Rotational levels of ²⁰⁸Pb¹⁹F⁺ up to J = 80

For the ¹Σ⁺ state of ²⁰⁸Pb¹⁹F⁺, let ρ = r/(1.977 Å) > 0 be the scaled bond length and z = 1 − 1/ρ. At rotational quantum number J, in cm⁻¹,

H_J = 0.2478(−d²/dρ² + J(J + 1)/ρ²) + V, V = 399700z² − 467000z³ − 295000z⁴ − 1468000z⁵ + 20000000z⁶.

The constant B = 0.2478 belongs to the reduced mass 17.408 u. V was fitted to CCSD(T)/def2-TZVPP energies from 1.79 to 2.30 Å (rms error 2 cm⁻¹ about its unrounded minimum) and made to keep a single well outside that range; the rounded numbers define H_J.

Bound the lowest eigenvalue E(J) for J ≤ 80, and the rotational constant B₀ = 0.2478⟨1/ρ²⟩ of the J = 0 state. All claims are about this model, not about experiment.

Bounds, including the coefficients of linear ones, the range of B₀'s percentage change and any figure marked "at least", are rounded outwards (lower ones down, upper ones up). Gaps and percentages come from the printed numbers.

By Sturm's theorem V ≥ 313800z² for all z < 1. The right side is Kratzer's potential, 313800/ρ² − 627600/ρ + 313800. Its 1/ρ² term joins the centrifugal one, leaving a Coulomb problem at any J. With g = 313800/0.2478 = 1266343.83 and n = ½ + √(g + (J + ½)²),

E(J) ≥ 313800·(1 − g/n²).

At J = 0, n = 1125.819544 and E ≥ 278.7; at J = 80, n = 1128.695052 and E ≥ 1874.1. The curve 313000z², also under V and with its own g = 1263115.42, gives a lower bound β on the next level when n is raised by 1.

Trial functions ρ^p exp(−bρ) have rational moments. For J = 0 take p = 1268.9 and b = 1267, so that (2537.8 − k)⟨zᵏ⁺¹⟩ = (3.8 − 2k)⟨zᵏ⟩ + k⟨zᵏ⁻¹⟩ and ⟨z⟩ = 0.00150, ⟨z²⟩ = 0.000395260, ⟨z³⟩ = 1.15×10⁻⁶, ⟨z⁴⟩ = 4.67×10⁻⁷, ⟨z⁵⟩ = 1.04×10⁻⁹ and ⟨z⁶⟩ = 9.19×10⁻¹⁰. The kinetic energy is 0.2478·1267²/2536.8 = 156.808 and ⟨V⟩ = 157.985 − 0.537 − 0.138 − 0.002 + 0.018. The sum ε, rounded up below, is an upper bound, and with the variance σ² Temple's lower bound is ε − σ²/(β − ε).

J | Kratzer's bound | p | b | ε | σ² | β | Temple's bound
0 | 278.7 | 1268.9 | 1267 | 314.14 | 82.2 | 833.8 | 313.97
20 | 382.6 | 1268.2 | 1266 | 417.92 | 82.3 | 937.5 | 417.75
40 | 684.0 | 1267.2 | 1264 | 719.07 | 82.3 | 1238.1 | 718.91
60 | 1181.8 | 1264.8 | 1260 | 1216.69 | 82.7 | 1734.6 | 1216.52
80 | 1874.1 | 1262 | 1255 | 1909.29 | 82.7 | 2425 | 1909.12

At J = 80 the gap between the bounds, relative to the rotational energy 1595, is 2.2% with Kratzer's curve (300 ms) and 0.011% with Temple's (70 ms, given β). Mixing in the powers ρ^(p−2) to ρ^(p+2) gives [1909.239562, 1909.239617], or 3.4×10⁻⁶% (5 ms, given β, p and b), and with ρ^(p−4) to ρ^(p+4) the gap is 6.3×10⁻⁸% (7 ms). Those nine functions give 314.091977 ≤ E(0) ≤ 314.091978, 417.873114 ≤ E(20) ≤ 417.873115, 719.024683 ≤ E(40) ≤ 719.024684, 1216.644996 ≤ E(60) ≤ 1216.644997 and 1909.239608 ≤ E(80) ≤ 1909.239609.

H_J is linear in λ = J(J + 1), so E is a minimum of linear functions and concave in λ. It lies above the chord from λ = 0 to 6480, and below the line given by the J = 0 trial function, whose ⟨1/ρ²⟩ is 2534²/(2537.8·2536.8). For all 81 values of J at once,

314.091 + 0.246164λ ≤ E(J) ≤ 314.14 + 0.247156λ.

At J = 40 (λ = 1640) this reads 717.79996 ≤ E ≤ 719.47584. The chord loses 1.2 there, against 35 for Kratzer's curve.

B₀ is the slope at λ = 0, so it lies between the slopes of the chords on either side. The operator is just as well defined for the unphysical λ = ±¼. Thirteen functions give E ≥ 314.0301866542 at λ = −¼, E ≤ 314.0919773069 at 0 and E ≥ 314.1537679401 at ¼, so 0.247162532 ≤ B₀ ≤ 0.247162611. Zero-point motion thus changes the rotational constant of ²⁰⁸Pb¹⁹F⁺ by −0.2573% to −0.2572%. Dunham's first-order estimate, with ω = 2√(0.2478·399700) and a₁ = −467000/399700 − 2, is B + 3B²(1 + a₁)/ω = 0.24716538, too high by at least 2.7×10⁻⁶.

Concavity also makes the rigid rotor E(0) + B₀λ an upper bound. Its certified excess, beside the usual centrifugal estimate (0.2478²/399700)λ², is:

J | excess | estimate
20 | [0.027125, 0.027161] | 0.0270999
40 | [0.41384, 0.41398] | 0.413196
60 | [2.06184, 2.06214] | 2.05793
80 | [6.46557, 6.46609] | 6.4509

At J = 80 the estimate is too low by at least 0.014.

Gaps and ratios use the printed bounds unless stated. Intermediate decimals and uncertified values are each rounded from full precision.